Ground-state bootstrap of a Kerr oscillator with one- and three-photon driving

A bosonic mode a has, with no cut-off on the number of quanta,
  H = a†²a² − 3(a† + a) − (a†³ + a³).
Bound its lowest eigenvalue E₀ on both sides.

Bounds, including derived ones, are rounded outwards (lower ones down, upper ones up). Widths and growth factors come from the printed numbers, and keep two significant digits.

Means are taken in a ground state, averaged over complex conjugation, so they are real. The equation of motion is
  [a, H] = 2a†a² − 3a†² − 3
For y(m, n) = ⟨a†ᵐaⁿ⟩, stationarity is the recursion
  2(m − n) y(m + 1, n + 1) + 3n y(m + 2, n − 1) − 3m y(m − 1, n + 2) + (m − n)(m + n − 1) y(m, n) + 3n(n − 1) y(m + 1, n − 2) + 3n y(m, n − 1) − 3m y(m − 1, n) − 3m(m − 1) y(m − 2, n + 1) + n(n − 2)(n − 1) y(m, n − 3) − m(m − 2)(m − 1) y(m − 3, n) = 0
Some of its first cases, as ⟨[O, H]⟩ = 0, are
  O = a: 2⟨a†a²⟩ − 3⟨a²⟩ − 3 = 0
  O = a²: 4⟨a†a³⟩ − 6⟨a†a²⟩ + 2⟨a²⟩ − 12⟨a⟩ = 0
  O = a†a²: 2⟨a†²a³⟩ + 3⟨a⁴⟩ − 6⟨a†a³⟩ + 2⟨a†a²⟩ − 3⟨a²⟩ − 6⟨a†a⟩ = 0
  O = a³: 6⟨a†a⁴⟩ − 9⟨a†²a²⟩ + 6⟨a³⟩ − 9⟨a²⟩ − 18⟨a†a⟩ − 6 = 0
No operator lowers the ground energy, so ⟨O†[H, O]⟩ ≥ 0:
  O = a: −2⟨a†²a²⟩ + 3⟨a³⟩ + 3⟨a⟩ ≥ 0
  O = a†: 2⟨a†²a²⟩ − 3⟨a³⟩ + 4⟨a†a⟩ − 3⟨a⟩ ≥ 0
  O = a†a: 9⟨a³⟩ + 3⟨a⟩ ≥ 0
  O = a²: −4⟨a†³a³⟩ + 6⟨a†a⁴⟩ − 2⟨a†²a²⟩ + 6⟨a³⟩ + 6⟨a†a²⟩ ≥ 0
  O = a†²: 4⟨a†³a³⟩ − 6⟨a†a⁴⟩ + 26⟨a†²a²⟩ − 18⟨a³⟩ − 6⟨a†a²⟩ + 32⟨a†a⟩ − 12⟨a⟩ + 4 ≥ 0

For a short certificate, H equals −12.47 + v†Gv, where the positive pivots of G's Gaussian elimination show that it is a sum of squares:
  v = (a², a†a, a†², a, a†, 1), G = [0.42096, 0.1798, 0, −0.3998, −0.5748, −0.3523; 0.1798, 0.5027, −0.1798, 0.8313, −0.5651, −2.302; 0, −0.1798, 0.07634, −0.4252, 0.1336, 0.9135; −0.3998, 0.8313, −0.4252, 2.76694, −0.2016, −4.785; −0.5748, −0.5651, 0.1336, −0.2016, 1.029, 2.0829; −0.3523, −2.302, 0.9135, −4.785, 2.0829, 11.28832], pivots ≈ 0.42, 0.43, 4.4×10⁻⁴, 0.019, 8.1×10⁻⁵, 0.0070
So E₀ ≥ −12.47.

By themselves, squares O†O with O above degree 2 add nothing, since their leading terms can't cancel. They count in the rows that impose both ⟨O†O⟩ ≥ 0 and ⟨O†[H, O]⟩ ≥ 0. The table has the least and greatest ⟨H⟩ that the constraints allow, for all O up to a degree, from exactly checked semidefinite duals. The width between them is relative to 0.332, the best upper bound's gain over the best coherent state, whose energy is about −12.087.

constraints | free moments | lower | upper | width | seconds
squares only | 8 | −12.461 | none | — | 0.02
both, degree 2 | 8 | −12.460 | −2.038 | 31 | 0.04
both, degree 3 | 11 | −12.41879 | −12.165 | 0.76 | 0.07
both, degree 4 | 14 | −12.4186316 | −12.41838 | 7.6×10⁻⁴ | 0.1
both, degree 5 | 17 | −12.418629413 | −12.418629411 | 6.0×10⁻⁹ | 0.2

A trial state with 70 oscillator states gives E₀ ≤ −12.418629412. With constraints left out at degree 4, each bound's distance from the opposite end of the best interval, [−12.418629413, −12.418629412], grows by the factor in brackets:

restriction | lower | upper
O above degree 2 only annihilates | −12.4222 (×1600) | −10.024 (×9600)
O above degree 2 has at most one creation operator | −12.41873 (×46) | −12.374 (×180)
⟨O†[H, O]⟩ ≥ 0 only to degree 3, stationarity kept | −12.4186325 (×1.4) | −12.41832 (×1.2)
⟨O†O⟩ only to degree 3 | −12.418695 (×30) | −12.402 (×67)

With ⟨H⟩ at most the trial state's energy, the constraints bound other means, beside uncertified values.

mean of | certified at degree 4 | an optimum with squares only
a†a | [3.57748, 3.57750] | 3.58
a†²a² | [13.84081, 13.84088] | 13.86
a† + a | [3.77145, 3.77147] | 3.76
a†² + a² | [7.34809, 7.34813] | 7.32

The best coherent state, rounded to a = 1.9, gives E₀ ≤ −12.085. The ratio ⟨a†²a²⟩/⟨a†a⟩² is in [1.0814, 1.0815], so the quanta are bunched. The variance of i(a† − a) is in [0.8068, 0.8070], below the vacuum's 1.